A rational local energy for a Hulthén potential with exponential terms

(a) A particle in three dimensions has H = −∇² + V with V = −10/(e^r − 1) − e^(−r) (ħ²/2m = 1). E₀ is its lowest energy. Bound E₀ by Barta's inequality, with a polynomial factor in the positive function, and by a trial state.
(b) As in (a), with V = −10/(e^r − 1) − 6e^(−r).
(c) As in (a), with V = −10/(e^r − 1) − 10e^(−r).

Bounds are rounded outwards (lower ones down, upper ones up). Gaps and percentages come from the rounded numbers as printed.

(a) The ground state has no node, so work among s states. On u = rψ, with u(0) = 0, H acts as −u″ + Vu. Put z = 1 − e^(−r) ∈ (0, 1), so that z′ = 1 − z and V = −10/z + 9 + z.

If u > 0 and U = Hu/u, the energy of any gu is ∫u²(g′² + Ug²), so E₀ ≥ inf U.

Take u = φ = z e^(−113r/25). Then
  u′/φ = 1/z − 138/25
  u″/φ = 19044/625 − 251/(25z)
  U = 1/(25z) − 13419/625 + z
  z(U + 13169/625) = 1/25 − 2z/5 + z² = (z − 1/5)² ≥ 0
so E₀ ≥ −13169/625 = −21.0704.

Take u = (1 + 2z/25)φ with φ = z e^(−229r/50). Then
  u′/φ = 1/z − 271/50 − 329z/625
  u″/φ = −10/z + 72977/2500 + 108241z/31250
  U = (−52477/2500 − 54491z/31250 + 2z²/25)/(1 + 2z/25)
  (25 + 2z)(U + 52509/2500) = 8/25 − 991z/625 + 2z² = 2(z − 2/5)² + 9z/625 ≥ 0
so E₀ ≥ −52509/2500 = −21.0036.

Upper bound. The mean energy of any trial state is at least E₀. The state u = z e^(−ar) has ⟨zⁿ⁺¹⟩/⟨zⁿ⟩ = (n + 3)/(2a + n + 3), and kinetic energy a(a + 1). So ⟨H⟩ = a(a + 1) − 10(a + 1) + 9 + 3/(2a + 3), which has a minimum near a = 4.52, and a = 113/25 gives E₀ ≤ 15594/625 − 276/5 + 9 + 75/301 < −21.0004.

So −21.0036 ≤ E₀ ≤ −21.0004, a gap of 0.015% of the binding energy. Numerically (uncertified) E₀ ≈ −21.00053. On the same scale the lower bounds −21.0704 and −21.0036 miss it by 0.33% and 0.015%, and the upper by 0.00062%.

(b) Put z = 1 − e^(−r) ∈ (0, 1), so that z′ = 1 − z and V = −10/z + 4 + 6z.

Take u = φ = z e^(−23r/5). Then
  u′/φ = 1/z − 28/5
  u″/φ = 784/25 − 51/(5z)
  U = 1/(5z) − 684/25 + 6z
  z(U + 126/5) = 1/5 − 54z/25 + 6z² = 6(z − 9/50)² + 7/1250 ≥ 0
so E₀ ≥ −126/5 = −25.2.

Take u = (1 + 3z/8)φ with φ = z e^(−39r/8). Then
  u′/φ = 1/z − 41/8 − 165z/64
  u″/φ = −10/z + 1597/64 + 9075z/512
  U = (−1581/64 − 5235z/512 + 9z²/4)/(1 + 3z/8)
  (8 + 3z)(U + 124/5) = 31/40 − 2367z/320 + 18z² = 18(z − 263/1280)² + 12359/819200 ≥ 0
so E₀ ≥ −124/5 = −24.8.

Upper bound. The state u = z e^(−ar) has ⟨zⁿ⁺¹⟩/⟨zⁿ⟩ = (n + 3)/(2a + n + 3), and kinetic energy a(a + 1). So ⟨H⟩ = a(a + 1) − 10(a + 1) + 4 + 18/(2a + 3), which has a minimum near a = 4.62, and a = 23/5 gives E₀ ≤ 644/25 − 56 + 4 + 90/61 = −37766/1525 < −24.7645.

So −24.8000 ≤ E₀ ≤ −24.7645, a gap of 0.14% of the binding energy. Numerically (uncertified) E₀ ≈ −24.76829. On the same scale the lower bounds −25.2000 and −24.8000 miss it by 1.7% and 0.13%, and the upper by 0.015%.

(c) Put z = 1 − e^(−r) ∈ (0, 1), so that z′ = 1 − z and V = 10z − 10/z.

Take u = φ = z e^(−14r/3). Then
  u′/φ = 1/z − 17/3
  u″/φ = 289/9 − 31/(3z)
  U = 1/(3z) − 289/9 + 10z
  z(U + 57/2) = 1/3 − 65z/18 + 10z² = 10(z − 13/72)² + 19/2592 ≥ 0
so E₀ ≥ −57/2 = −28.5.

Take u = (1 + 29z/50)φ with φ = z e^(−127r/25). Then
  u′/φ = 1/z − 123/25 − 5133z/1250
  u″/φ = −10/z + 13563/625 + 908541z/31250
  U = (−17188/625 − 596041z/31250 + 29z²/5)/(1 + 29z/50)
  (50 + 29z)(U + 223/8) = 1871/100 − 726453z/5000 + 290z² = 290(z − 1/4)² + (117/200 − 1453z/5000) ≥ 0
so E₀ ≥ −223/8 = −27.875.

Upper bound. The state u = z e^(−ar) has ⟨zⁿ⁺¹⟩/⟨zⁿ⟩ = (n + 3)/(2a + n + 3), and kinetic energy a(a + 1). So ⟨H⟩ = a(a + 1) − 10(a + 1) + 30/(2a + 3), which has a minimum near a = 4.70, and a = 14/3 gives E₀ ≤ 238/9 − 170/3 + 90/37 = −9254/333 < −27.7897.

A more flexible state does better. Take u = (1 + 4z/5)φ with φ = z e^(−26r/5), so that u′/φ = 1/z − 23/5 − 144z/25. Averaging over the normalized φ², ⟨zⁿ⁺¹⟩/⟨zⁿ⟩ = 5(n + 3)/(5n + 67), so ⟨1/z²⟩ = 1767/25, ⟨1/z⟩ = 31/5, ⟨z⟩ = 15/67, ⟨z²⟩ = 25/402 and ⟨z³⟩ = 625/30954. Then
  norm = ⟨1 + 8z/5 + 16z²/25⟩ = 1 + 24/67 + 8/201 = 281/201
  kinetic = ⟨1/z² − 46/(5z) + 241/25 + 6624z/125 + 20736z²/625⟩ = 1767/25 − 1426/25 + 241/25 + 19872/1675 + 3456/1675 = 62322/1675
  potential = ⟨−10/z − 16 + 18z/5 + 16z² + 32z³/5⟩ = −62 − 16 + 54/67 + 200/201 + 2000/15477 = −392444/5159
and E₀ ≤ (62322/1675 − 392444/5159)/(281/201) < −27.7985.

So −27.8750 ≤ E₀ ≤ −27.7985, a gap of 0.28% of the binding energy. Numerically (uncertified) E₀ ≈ −27.79924. On the same scale the lower bounds −28.5000 and −27.8750 miss it by 2.5% and 0.27%, and the upper bounds −27.7897 and −27.7985 by 0.034% and 0.0027%.